Order of two Bloch levels at M in a tetragonal lattice with space group P4/nnc

A particle in the infinite continuum has H = −∇² + V, with

V = −0.8 C₁ − 0.8 C₂
C₁ = cos 2x sin y sin z + sin x cos 2y sin z
C₂ = sin 2x cos y sin 2z − cos x sin 2y sin 2z

The coordinates are the phases bᵢ·r of the cell's reciprocal basis, so ∇² = ∂x² + ∂y² + 0.75∂z², with energies in units of ħ²b₁²/2m. Reciprocal vectors G = (h, j, l) have integer entries, and |G|² = h² + j² + 0.75l².

At Bloch vector k = (1/2, 1/2, 0), sector A is even under (x, y, z) → (y + π, −x, −z), and odd under (y + π, x + π, z + π). Sector B is odd under (−y, −x, z + π), (y + π, x + π, z + π) and (x + π, y + π, −z). Bound their lowest levels, E_A and E_B, and Δ = E_B − E_A.

Bounds are rounded outwards (lower ones down, upper ones up), and each term in a sum's upper bound is rounded up. Percentages and bounds on Δ come from the printed numbers.

Term by term V ≥ −(0.8×2 + 0.8×2) = −3.2, and subdividing the cell proves V ≥ v = −1.61.

Sector A has symmetrized waves of kinetic energy 0.5, 2.5, 3.25, …, of which eight are needed.

function | kinetic energy t | mean square
f₁ = cos(x/2 + y/2) + sin(x/2 − y/2) | 0.5 | 1
f₂ = [sin(3x/2 + y/2) − cos(3x/2 − y/2) + sin(x/2 + 3y/2) + cos(x/2 − 3y/2)] sin z | 3.25 | 1
f₃ = [sin(3x/2 + y/2) + cos(3x/2 − y/2) − sin(x/2 + 3y/2) + cos(x/2 − 3y/2)] sin 2z | 5.5 | 1
f₄ = [cos(5x/2 + y/2) + sin(5x/2 − y/2) − cos(x/2 + 5y/2) − sin(x/2 − 5y/2)] sin z | 7.25 | 1
f₅ = cos(3x/2 + 3y/2) sin 2z + sin(3x/2 − 3y/2) sin 2z | 7.5 | 1/2
f₆ = [sin(5x/2 + 3y/2) + cos(5x/2 − 3y/2) + sin(3x/2 + 5y/2) − cos(3x/2 − 5y/2)] sin z | 9.25 | 1
f₇ = [cos(5x/2 + y/2) − sin(5x/2 − y/2) + cos(x/2 + 5y/2) − sin(x/2 − 5y/2)] sin 2z | 9.5 | 1
f₈ = [sin(5x/2 + 3y/2) − cos(5x/2 − 3y/2) − sin(3x/2 + 5y/2) − cos(3x/2 − 5y/2)] sin 2z | 11.5 | 1

C₁f₁ = (1/4) f₂ − (1/4) f₄ + (1/4) f₆
C₂f₁ = (1/4) f₃ + (1/2) f₅ − (1/4) f₇ + (1/4) f₈
Vf₁ = −0.2 f₂ − 0.2 f₃ + 0.2 f₄ − 0.4 f₅ − 0.2 f₆ + 0.2 f₇ − 0.2 f₈

So f₁ has energy θ = 0.5, and squared couplings (after normalization) w₂ = 0.2² = 0.04, w₃ = 0.2² = 0.04, w₄ = 0.2² = 0.04, w₅ = 0.4²/2 = 0.08, w₆ = 0.2² = 0.04, w₇ = 0.2² = 0.04 and w₈ = 0.2² = 0.04. W = V − v is nonnegative with mean 1.61 in f₁, so Cauchy–Schwarz gives W ≥ |Wf₁⟩⟨Wf₁|/⟨f₁, Wf₁⟩ (Aronszajn). This rank-one term lifts the lowest level of −∇² + v from −1.11 to at least E, for any E between that and the next level, 0.89, at which Σ w/(t + v − E) ≤ 1.61²/(E + 1.11) − 1.61. At E = 0.421 the left side is 0.04/1.219 + 0.04/3.469 + 0.04/5.219 + 0.08/5.469 + 0.04/7.219 + 0.04/7.469 + 0.04/9.469 ≤ 0.0329 + 0.0116 + 0.0077 + 0.0147 + 0.0056 + 0.0054 + 0.0043 = 0.0822 and the right is at least 0.083, so E_A ≥ 0.421. V averages 0 in f₂, so f₁ + u f₂ has energy (0.5 − 0.4 u + 3.25 u²)/(1 + u²), and u = 0.072 gives E_A ≤ 0.486.

Sector B starts at t = 0.5, 1.25, 2.5, …, of which eight are needed.

function | t | mean square
g₁ = sin(x/2 + y/2) | 0.5 | 1/2
g₂ = cos(3x/2 + y/2) sin z + cos(x/2 + 3y/2) sin z | 3.25 | 1/2
g₃ = cos(3x/2 − 3y/2) sin z | 5.25 | 1/4
g₄ = cos(3x/2 + y/2) sin 2z − cos(x/2 + 3y/2) sin 2z | 5.5 | 1/2
g₅ = cos(5x/2 − y/2) sin z + cos(x/2 − 5y/2) sin z | 7.25 | 1/2
g₆ = cos(5x/2 + 3y/2) sin z + cos(3x/2 + 5y/2) sin z | 9.25 | 1/2
g₇ = cos(5x/2 − y/2) sin 2z − cos(x/2 − 5y/2) sin 2z | 9.5 | 1/2
g₈ = cos(5x/2 + 3y/2) sin 2z − cos(3x/2 + 5y/2) sin 2z | 11.5 | 1/2

C₁g₁ = (1/4) g₂ − (1/2) g₃ + (1/4) g₅ − (1/4) g₆
C₂g₁ = (1/4) g₄ − (1/4) g₇ − (1/4) g₈
Vg₁ = −0.2 g₂ + 0.4 g₃ − 0.2 g₄ − 0.2 g₅ + 0.2 g₆ + 0.2 g₇ + 0.2 g₈

Here θ = 0.5, and w₂ = 0.2² = 0.04, w₃ = 0.4²/2 = 0.08, w₄ = 0.2² = 0.04, w₅ = 0.2² = 0.04, w₆ = 0.2² = 0.04, w₇ = 0.2² = 0.04 and w₈ = 0.2² = 0.04. Now W has mean 1.61, and E = −0.37 lies between −1.11 and −0.36. The sum is 0.04/2.01 + 0.08/4.01 + 0.04/4.26 + 0.04/6.01 + 0.04/8.01 + 0.04/8.26 + 0.04/10.26 ≤ 0.020 + 0.020 + 0.010 + 0.007 + 0.005 + 0.005 + 0.004 = 0.071, against 1.61²/0.74 − 1.61 ≥ 1.892, so E_B ≥ −0.37. V averages 0 in g₃, so g₁ + u g₃ has energy (0.5 + 0.4 u + 2.625 u²)/(1 + 0.5 u²), and u = −0.084 gives E_B ≤ 0.49.

So far −0.856 ≤ Δ ≤ 0.069, which leaves the order open. Now let P project on a sector's n functions of least kinetic energy, listed above or not. Ritz's upper bound ignores the rest. Schur's lower bound keeps the couplings to them, but lowers V to −1.61 among them. Aronszajn's lowers W = V + 1.61 ≥ 0 to WP(PWP)⁻¹PW, and also bounds the second level, which Temple's inequality needs.

sector | n | Ritz (upper) | Schur | Aronszajn | Temple | (upper − best lower)/splitting | time
A | 1 | 0.500 | 0.418 | 0.422 | −0.321 | 1360% | 5 ms
A | 4 | 0.486 | 0.436 | 0.437 | 0.280 | 854% | 5 ms
A | 9 | 0.478 | 0.439 | 0.440 | 0.354 | 662% | 5 ms
A | 21 | 0.4513 | 0.4468 | 0.4468 | 0.4298 | 78% | 7 ms
A | 49 | 0.447514 | 0.447454 | 0.447455 | 0.446904 | 1.0% | 15 ms
A | 108 | 0.4474604 | 0.4474588 | 0.4474588 | 0.4474355 | 0.028% | 39 ms
A | 239 | 0.44745892 | 0.44745891 | 0.44745891 | 0.44745889 | 0.00017% | 0.2 s
B | 1 | 0.50 | −0.37 | −0.37 | no bound | 1.5×10⁴% | 4 ms
B | 3 | 0.500 | 0.408 | 0.413 | −0.038 | 1516% | 5 ms
B | 7 | 0.486 | 0.425 | 0.428 | 0.054 | 1011% | 5 ms
B | 16 | 0.455 | 0.439 | 0.439 | 0.277 | 279% | 7 ms
B | 36 | 0.44183 | 0.44171 | 0.44171 | 0.43926 | 2.1% | 11 ms
B | 81 | 0.4417298 | 0.4417213 | 0.4417213 | 0.4414142 | 0.15% | 24 ms
B | 179 | 0.44172183 | 0.44172182 | 0.44172182 | 0.44172160 | 0.00017% | 80 ms

Hence −0.00573710 ≤ Δ ≤ −0.00573708, and B is lower. Among all the levels at this k (uncertified), E_A is shared by bands 3 and 4 and E_B is shared by bands 1 and 2.

First-order perturbation theory gives Δ = 0, missing the splitting. Second order gives 0.5 − 0.04/2.75 − 0.04/5 − 0.04/6.75 − 0.08/7 − 0.04/8.75 − 0.04/9 − 0.04/11 ≈ 0.447448 for A, which is provably too low, by about 0.19% of |Δ|. For B it gives 0.5 − 0.04/2.75 − 0.08/4.75 − 0.04/5 − 0.04/6.75 − 0.04/8.75 − 0.04/9 − 0.04/11 ≈ 0.442034, which is provably too high, by about 5.4% of |Δ|.

Against E_A ≈ 0.44746, at n = 9 the Ritz value, 0.47758, is 0.03012 too high and the Schur bound, 0.43997, is 0.00749 too low. The omitted part of the state has mean kinetic energy 8.3 and mean potential −0.1 (uncertified), where the bound assumes −1.61. Giving every omitted function the least of their kinetic energies, 6.5, makes the Schur bound 0.42361, which multiplies its error by 3.2. Using the floor −3.2 instead makes the Schur bound 0.42676, which multiplies its error by 2.8.